Order of two Bloch levels at A in a hexagonal lattice with space group P6̄

A particle in the infinite continuum has H = −∇² + V, with

V = −0.2 C₁ + 0.2 C₂ − 0.1 C₃
C₁ = [cos x + cos y + cos(x − y)] cos z
C₂ = [sin x − sin y − sin(x − y)] cos z
C₃ = sin(2x − y) − sin(x − 2y) − sin(x + y)

The coordinates are the phases bᵢ·r of the cell's reciprocal basis, so ∇² = ∂x² + ∂x∂y + ∂y² + 0.5∂z², with energies in units of ħ²b₁²/2m. Reciprocal vectors G = (h, j, l) have integer entries, and |G|² = h² + hj + j² + 0.5l².

At Bloch vector k = (0, 0, 1/2), sector A is even under (x, y, z) → (−x + y, −x, −z). Sector B is odd under (−x + y, −x, −z). Bound their lowest levels, E_A and E_B, and Δ = E_B − E_A.

Bounds are rounded outwards (lower ones down, upper ones up). Percentages and bounds on Δ come from the printed numbers.

Term by term V ≥ −(0.2×3 + 0.2×3 + 0.1×3) = −1.5, and subdividing the cell proves V ≥ v = −0.82.

Sector A has symmetrized waves of kinetic energy 0.125, 1.125, 1.125, …, of which 15 are needed.

function | kinetic energy t | mean square
f₁ = cos(z/2) | 0.125 | 1/2
f₂ = [cos x + cos y + cos(x − y)] cos(z/2) | 1.125 | 3/4
f₃ = [sin x − sin y − sin(x − y)] cos(z/2) | 1.125 | 3/4
f₄ = cos(3z/2) | 1.125 | 1/2
f₅ = [cos x + cos y + cos(x − y)] cos(3z/2) | 2.125 | 3/4
f₆ = [sin x − sin y − sin(x − y)] cos(3z/2) | 2.125 | 3/4
f₇ = [cos(2x − y) + cos(x − 2y) + cos(x + y)] cos(z/2) | 3.125 | 3/4
f₈ = [sin(2x − y) − sin(x − 2y) − sin(x + y)] cos(z/2) | 3.125 | 3/4
f₉ = [cos 2x + cos 2y + cos(2x − 2y)] cos(z/2) | 4.125 | 3/4
f₁₀ = [sin 2x − sin 2y − sin(2x − 2y)] cos(z/2) | 4.125 | 3/4
f₁₁ = [cos(2x − y) + cos(x − 2y) + cos(x + y)] cos(3z/2) | 4.125 | 3/4
f₁₂ = [cos 2x + cos 2y + cos(2x − 2y)] cos(3z/2) | 5.125 | 3/4
f₁₃ = [sin 2x − sin 2y − sin(2x − 2y)] cos(3z/2) | 5.125 | 3/4
f₁₄ = [sin(3x − y) − sin(2x − 3y) − sin(x + 2y)] cos(z/2) | 7.125 | 3/4
f₁₅ = [sin(3x − 2y) − sin(2x + y) − sin(x − 3y)] cos(z/2) | 7.125 | 3/4

C₁f₁ = (1/2) f₂ + (1/2) f₅
C₂f₁ = (1/2) f₃ + (1/2) f₆
C₃f₁ = f₈
Vf₁ = −0.1 f₂ + 0.1 f₃ − 0.1 f₅ + 0.1 f₆ − 0.1 f₈
C₁f₂ = (3/4) f₁ + (1/2) f₂ + (3/4) f₄ + (1/2) f₅ + (1/2) f₇ + (1/4) f₉ + (1/2) f₁₁ + (1/4) f₁₂
C₂f₂ = −(1/2) f₃ − (1/2) f₆ + (1/4) f₁₀ + (1/4) f₁₃
C₃f₂ = (1/2) f₁₄ + (1/2) f₁₅
Vf₂ = −0.15 f₁ − 0.1 f₂ − 0.1 f₃ − 0.15 f₄ − 0.1 f₅ − 0.1 f₆ − 0.1 f₇ − 0.05 f₉ + 0.05 f₁₀ − 0.1 f₁₁ − 0.05 f₁₂ + 0.05 f₁₃ − 0.05 f₁₄ − 0.05 f₁₅

So f₁ has energy θ = 0.125, and squared couplings (after normalization) w₂ = 0.1²×(3/2) = 0.015, w₃ = 0.1²×(3/2) = 0.015, w₅ = 0.1²×(3/2) = 0.015, w₆ = 0.1²×(3/2) = 0.015 and w₈ = 0.1²×(3/2) = 0.015. Orthogonal to f₁ and f₂, H ≥ t + v ≥ 1.125 − 0.82 = 0.305. So E = 0.032 is a lower bound if the Schur complement of H − E on f₁ and f₂ is nonnegative. Each other function lowers that by at most the product of its couplings over t + v − E, which leaves 1/2 × [[a, b], [b, c]], with
a = 0.093 − 0.015/0.273 − 0.03/1.273 − 0.015/2.273 ≥ 0.0078
c = 1.4895 − 0.0375/0.273 − 0.03/1.273 − 0.015/2.273 − 0.0225/3.273 − 0.0075/4.273 − 0.0075/6.273 ≥ 1.3121
|b| = |−0.15 + 0.015/0.273| ≤ 0.0951
As a > 0 and ac ≥ b², E_A ≥ 0.032. From above, f₁ + u f₂ has energy (0.125 − 0.3 u + 1.5375 u²)/(1 + 1.5 u²), and u = 0.11 gives E_A ≤ 0.109.

Sector B starts at t = 0.125, 1.125, 1.125, …, of which 15 are needed.

function | t | mean square
g₁ = sin(z/2) | 0.125 | 1/2
g₂ = [sin x − sin y − sin(x − y)] sin(z/2) | 1.125 | 3/4
g₃ = [cos x + cos y + cos(x − y)] sin(z/2) | 1.125 | 3/4
g₄ = sin(3z/2) | 1.125 | 1/2
g₅ = [sin x − sin y − sin(x − y)] sin(3z/2) | 2.125 | 3/4
g₆ = [cos x + cos y + cos(x − y)] sin(3z/2) | 2.125 | 3/4
g₇ = [sin(2x − y) − sin(x − 2y) − sin(x + y)] sin(z/2) | 3.125 | 3/4
g₈ = [cos(2x − y) + cos(x − 2y) + cos(x + y)] sin(z/2) | 3.125 | 3/4
g₉ = [sin 2x − sin 2y − sin(2x − 2y)] sin(z/2) | 4.125 | 3/4
g₁₀ = [cos 2x + cos 2y + cos(2x − 2y)] sin(z/2) | 4.125 | 3/4
g₁₁ = [cos(2x − y) + cos(x − 2y) + cos(x + y)] sin(3z/2) | 4.125 | 3/4
g₁₂ = [sin 2x − sin 2y − sin(2x − 2y)] sin(3z/2) | 5.125 | 3/4
g₁₃ = [cos 2x + cos 2y + cos(2x − 2y)] sin(3z/2) | 5.125 | 3/4
g₁₄ = [cos(3x − y) + cos(2x − 3y) + cos(x + 2y)] sin(z/2) | 7.125 | 3/4
g₁₅ = [cos(3x − 2y) + cos(2x + y) + cos(x − 3y)] sin(z/2) | 7.125 | 3/4

C₁g₁ = −(1/2) g₃ + (1/2) g₆
C₂g₁ = −(1/2) g₂ + (1/2) g₅
C₃g₁ = g₇
Vg₁ = −0.1 g₂ + 0.1 g₃ + 0.1 g₅ − 0.1 g₆ − 0.1 g₇
C₁g₂ = (1/2) g₂ − (1/2) g₅ − (1/4) g₉ + (1/4) g₁₂
C₂g₂ = −(3/4) g₁ + (1/2) g₃ + (3/4) g₄ − (1/2) g₆ − (1/2) g₈ + (1/4) g₁₀ + (1/2) g₁₁ − (1/4) g₁₃
C₃g₂ = −(1/2) g₁₄ + (1/2) g₁₅
Vg₂ = −0.15 g₁ − 0.1 g₂ + 0.1 g₃ + 0.15 g₄ + 0.1 g₅ − 0.1 g₆ − 0.1 g₈ + 0.05 g₉ + 0.05 g₁₀ + 0.1 g₁₁ − 0.05 g₁₂ − 0.05 g₁₃ + 0.05 g₁₄ − 0.05 g₁₅

Here θ = 0.125, and w₂ = 0.1²×(3/2) = 0.015, w₃ = 0.1²×(3/2) = 0.015, w₅ = 0.1²×(3/2) = 0.015, w₆ = 0.1²×(3/2) = 0.015 and w₇ = 0.1²×(3/2) = 0.015. Keeping g₁ and g₂, with E = 0.007 below 1.125 − 0.82:
a = 0.118 − 0.015/0.298 − 0.03/1.298 − 0.015/2.298 ≥ 0.038
c = 1.527 − 0.0375/0.298 − 0.03/1.298 − 0.015/2.298 − 0.0225/3.298 − 0.0075/4.298 − 0.0075/6.298 ≥ 1.3617
|b| = |−0.15 − 0.015/0.298 − 0.03/1.298| ≤ 0.2235
As a > 0 and ac ≥ b², E_B ≥ 0.007. From above, g₁ + u g₂ has energy (0.125 − 0.3 u + 1.5375 u²)/(1 + 1.5 u²), and u = 0.11 gives E_B ≤ 0.109.

So far −0.102 ≤ Δ ≤ 0.077, which leaves the order open. Now let P project on a sector's n functions of least kinetic energy, listed above or not. Ritz's upper bound ignores the rest. Schur's lower bound keeps the couplings to them, but lowers V to −0.82 among them. Aronszajn's lowers W = V + 0.82 ≥ 0 to WP(PWP)⁻¹PW, and also bounds the second level, which Temple's inequality needs.

sector | n | Ritz (upper) | Schur | Aronszajn | Temple | (upper − best lower)/splitting | time
A | 1 | 0.13 | −0.01 | 0.01 | −0.30 | 1007% | 5 ms
A | 4 | 0.098 | 0.069 | 0.071 | 0.046 | 226% | 4 ms
A | 9 | 0.07997 | 0.07961 | 0.07961 | 0.07834 | 3.0% | 5 ms
A | 20 | 0.079730 | 0.079673 | 0.079674 | 0.079297 | 0.47% | 6 ms
A | 45 | 0.07968077 | 0.07968032 | 0.07968032 | 0.07967481 | 0.0038% | 10 ms
A | 106 | 0.07968036 | 0.07968035 | 0.07968035 | 0.07968034 | 8.4×10⁻⁵% | 26 ms
B | 1 | 0.13 | −0.01 | 0.01 | −0.30 | 1007% | 4 ms
B | 4 | 0.092 | 0.054 | 0.057 | 0.022 | 294% | 5 ms
B | 9 | 0.06833 | 0.06765 | 0.06768 | 0.06519 | 5.5% | 7 ms
B | 20 | 0.067831 | 0.067750 | 0.067751 | 0.067183 | 0.67% | 6 ms
B | 45 | 0.06775913 | 0.06775862 | 0.06775862 | 0.06775187 | 0.0043% | 15 ms
B | 106 | 0.06775866 | 0.06775865 | 0.06775865 | 0.06775864 | 8.4×10⁻⁵% | 35 ms

Hence −0.01192171 ≤ Δ ≤ −0.01192169, and B is lower. Among all the levels at this k (uncertified), E_A is band 2 and E_B is band 1.

First-order perturbation theory gives Δ = 0, missing the splitting. Second order gives 0.125 − 0.03/1 − 0.03/2 − 0.015/3 ≈ 0.0750 for A, which is provably too low, by about 39% of |Δ|. For B it gives 0.125 − 0.03/1 − 0.03/2 − 0.015/3 ≈ 0.0750, which is provably too high, by about 61% of |Δ|.

Against E_B ≈ 0.067759, at n = 9 the Ritz value, 0.068329, is 0.000570 too high and the Schur bound, 0.067655, is 0.000104 too low. The omitted part of the state has mean kinetic energy 4.5 and mean potential −0.19 (uncertified), where the bound assumes −0.82. Giving every omitted function the least of their kinetic energies, 4.125, makes the Schur bound 0.067537, which multiplies its error by 2.1. Using the floor −1.5 instead makes the Schur bound 0.067493, which multiplies its error by 2.6.